Order of two Bloch levels at k = (1/2, 0, 1/2) in a body-centred tetragonal lattice with space group I4/mmm

A particle in the infinite continuum has H = −∇² + V, with

V = −3 C₁
C₁ = cos 2x cos y cos z + cos x cos 2y cos z

The coordinates are the phases bᵢ·r of the conventional cell's reciprocal basis, so ∇² = ∂x² + ∂y² + 0.75∂z², with energies in units of ħ²b₁²/2m. Reciprocal vectors G = (h, j, l) have integer entries with h + j + l even, and |G|² = h² + j² + 0.75l².

At Bloch vector k = (1/2, 0, 1/2), sector A is even under (x, y, z) → (x, −y, z), and odd under (−x, −y, −z). Sector B is even under (−x, −y, −z) and (x, −y, z). Bound their lowest levels, E_A and E_B, and Δ = E_B − E_A.

Bounds and percentage ranges are rounded outwards (lower limits down, upper ones up), and each term in a sum's upper bound is rounded up. Percentages and bounds on Δ come from the printed numbers.

Term by term, V ≥ v = −(3×2) = −6.

Sector A has symmetrized waves of kinetic energy 0.4375, 1.4375, 1.9375, …, of which nine are needed.

function | kinetic energy t | mean square
f₁ = sin(x/2 + z/2) | 0.4375 | 1/2
f₂ = sin(3x/2 + z/2) cos y | 3.4375 | 1/4
f₃ = sin(x/2 + z/2) cos 2y | 4.4375 | 1/4
f₄ = sin(3x/2 − 3z/2) cos y | 4.9375 | 1/4
f₅ = sin(x/2 − 3z/2) cos 2y | 5.9375 | 1/4
f₆ = sin(3x/2 − z/2) cos 2y | 6.4375 | 1/4
f₇ = sin(5x/2 − z/2) cos y | 7.4375 | 1/4
f₈ = sin(3x/2 + 3z/2) cos 2y | 7.9375 | 1/4
f₉ = sin(5x/2 + 3z/2) cos y | 8.9375 | 1/4

C₁f₁ = −(1/4) f₂ − (1/4) f₃ − (1/4) f₄ − (1/4) f₅ + (1/4) f₆ + (1/4) f₇ + (1/4) f₈ + (1/4) f₉
Vf₁ = 0.75 f₂ + 0.75 f₃ + 0.75 f₄ + 0.75 f₅ − 0.75 f₆ − 0.75 f₇ − 0.75 f₈ − 0.75 f₉

So f₁ has energy θ = 0.4375, and squared couplings (after normalization) w₂ = 0.75²/2 = 0.28125, w₃ = 0.75²/2 = 0.28125, w₄ = 0.75²/2 = 0.28125, w₅ = 0.75²/2 = 0.28125, w₆ = 0.75²/2 = 0.28125, w₇ = 0.75²/2 = 0.28125, w₈ = 0.75²/2 = 0.28125 and w₉ = 0.75²/2 = 0.28125. W = V − v is nonnegative with mean 6 in f₁, so Cauchy–Schwarz gives W ≥ |Wf₁⟩⟨Wf₁|/⟨f₁, Wf₁⟩ (Aronszajn). This rank-one term lifts the lowest level of −∇² + v from −5.5625 to at least E, for any E between that and the next level, −4.5625, at which Σ w/(t + v − E) ≤ 6²/(E + 5.5625) − 6. At E = −4.57 the left side is 0.28125/2.0075 + 0.28125/3.0075 + 0.28125/3.5075 + 0.28125/4.5075 + 0.28125/5.0075 + 0.28125/6.0075 + 0.28125/6.5075 + 0.28125/7.5075 ≤ 0.141 + 0.094 + 0.081 + 0.063 + 0.057 + 0.047 + 0.044 + 0.038 = 0.565 and the right is at least 30.272, so E_A ≥ −4.57. V averages 0 in f₂, so f₁ + u f₂ has energy (0.4375 + 0.75 u + 1.71875 u²)/(1 + 0.5 u²), and u = −0.24 gives E_A ≤ 0.35.

Sector B starts at t = 0.4375, 1.4375, 1.9375, …, of which nine are needed.

function | t | mean square
g₁ = cos(x/2 + z/2) | 0.4375 | 1/2
g₂ = cos(3x/2 + z/2) cos y | 3.4375 | 1/4
g₃ = cos(x/2 + z/2) cos 2y | 4.4375 | 1/4
g₄ = cos(3x/2 − 3z/2) cos y | 4.9375 | 1/4
g₅ = cos(x/2 − 3z/2) cos 2y | 5.9375 | 1/4
g₆ = cos(3x/2 − z/2) cos 2y | 6.4375 | 1/4
g₇ = cos(5x/2 − z/2) cos y | 7.4375 | 1/4
g₈ = cos(3x/2 + 3z/2) cos 2y | 7.9375 | 1/4
g₉ = cos(5x/2 + 3z/2) cos y | 8.9375 | 1/4

C₁g₁ = (1/4) g₂ + (1/4) g₃ + (1/4) g₄ + (1/4) g₅ + (1/4) g₆ + (1/4) g₇ + (1/4) g₈ + (1/4) g₉
Vg₁ = −0.75 g₂ − 0.75 g₃ − 0.75 g₄ − 0.75 g₅ − 0.75 g₆ − 0.75 g₇ − 0.75 g₈ − 0.75 g₉

Here θ = 0.4375, and w₂ = 0.75²/2 = 0.28125, w₃ = 0.75²/2 = 0.28125, w₄ = 0.75²/2 = 0.28125, w₅ = 0.75²/2 = 0.28125, w₆ = 0.75²/2 = 0.28125, w₇ = 0.75²/2 = 0.28125, w₈ = 0.75²/2 = 0.28125 and w₉ = 0.75²/2 = 0.28125. Now W has mean 6, and E = −4.57 lies between −5.5625 and −4.5625. The sum is 0.28125/2.0075 + 0.28125/3.0075 + 0.28125/3.5075 + 0.28125/4.5075 + 0.28125/5.0075 + 0.28125/6.0075 + 0.28125/6.5075 + 0.28125/7.5075 ≤ 0.141 + 0.094 + 0.081 + 0.063 + 0.057 + 0.047 + 0.044 + 0.038 = 0.565, against 6²/0.9925 − 6 ≥ 30.272, so E_B ≥ −4.57. V averages 0 in g₂, so g₁ + u g₂ has energy (0.4375 − 0.75 u + 1.71875 u²)/(1 + 0.5 u²), and u = 0.24 gives E_B ≤ 0.35.

So far −4.92 ≤ Δ ≤ 4.92, which leaves the order open. Now let P project on a sector's n functions of least kinetic energy, listed above or not. Ritz's upper bound ignores the rest. Schur's lower bound keeps the couplings to them, but lowers V to −6 among them. Aronszajn's lowers W = V + 6 ≥ 0 to WP(PWP)⁻¹PW, and also bounds the second level, which Temple's inequality needs.

sector | n | Ritz (upper) | Schur | Aronszajn | Temple | (upper − best lower)/splitting | time
A | 1 | 0.44 | −4.57 | −4.57 | no bound | 1372% | 3 ms
A | 3 | 0.44 | −3.63 | −3.58 | no bound | 1101% | 4 ms
A | 7 | 0.34 | −1.98 | −1.74 | no bound | 569% | 4 ms
A | 16 | 0.12 | −0.14 | −0.11 | −0.74 | 63% | 5 ms
A | 37 | 0.046 | 0.033 | 0.033 | −0.079 | 3.6% | 8 ms
A | 82 | 0.03801 | 0.03770 | 0.03770 | 0.03206 | 0.085% | 18 ms
A | 182 | 0.0377721 | 0.0377697 | 0.0377697 | 0.0376826 | 0.00066% | 67 ms
B | 1 | 0.44 | −4.57 | −4.57 | no bound | 1372% | 3 ms
B | 3 | 0.44 | −3.64 | −3.58 | no bound | 1101% | 4 ms
B | 7 | 0.33 | −2.12 | −1.81 | no bound | 586% | 5 ms
B | 16 | −0.11 | −0.62 | −0.53 | −5.22 | 115% | 5 ms
B | 37 | −0.293 | −0.344 | −0.339 | −1.082 | 13% | 8 ms
B | 82 | −0.3255 | −0.3280 | −0.3279 | −0.3967 | 0.66% | 18 ms
B | 182 | −0.327461 | −0.327482 | −0.327481 | −0.328588 | 0.0055% | 60 ms
B | 354 | −0.32747878 | −0.32747887 | −0.32747887 | −0.32748544 | 2.5×10⁻⁵% | 0.3 s

Hence −0.36525097 ≤ Δ ≤ −0.36524848, and B is lower. Among all the levels at this k (uncertified), E_A is band 2 and E_B is band 1.

First-order perturbation theory gives Δ = 0, missing the splitting. Second order gives 0.4375 − 0.28125/3 − 0.28125/4 − 0.28125/4.5 − 0.28125/5.5 − 0.28125/6 − 0.28125/7 − 0.28125/7.5 − 0.28125/8.5 ≈ 0.00216 for A, which is provably too low, by 9.7% to 9.8% of |Δ|. For B it gives 0.4375 − 0.28125/3 − 0.28125/4 − 0.28125/4.5 − 0.28125/5.5 − 0.28125/6 − 0.28125/7 − 0.28125/7.5 − 0.28125/8.5 ≈ 0.00216, which is provably too high, by about 90% of |Δ|.

Against E_B ≈ −0.327, at n = 7 the Ritz value, 0.321, is 0.648 too high and the Schur bound, −2.115, is 1.788 too low. The omitted part of the state has mean kinetic energy 6.4 and mean potential −1.8 (uncertified), where the bound assumes −6. Giving every omitted function the least of their kinetic energies, 4.4375, makes the Schur bound −2.838, which multiplies its error by 1.4.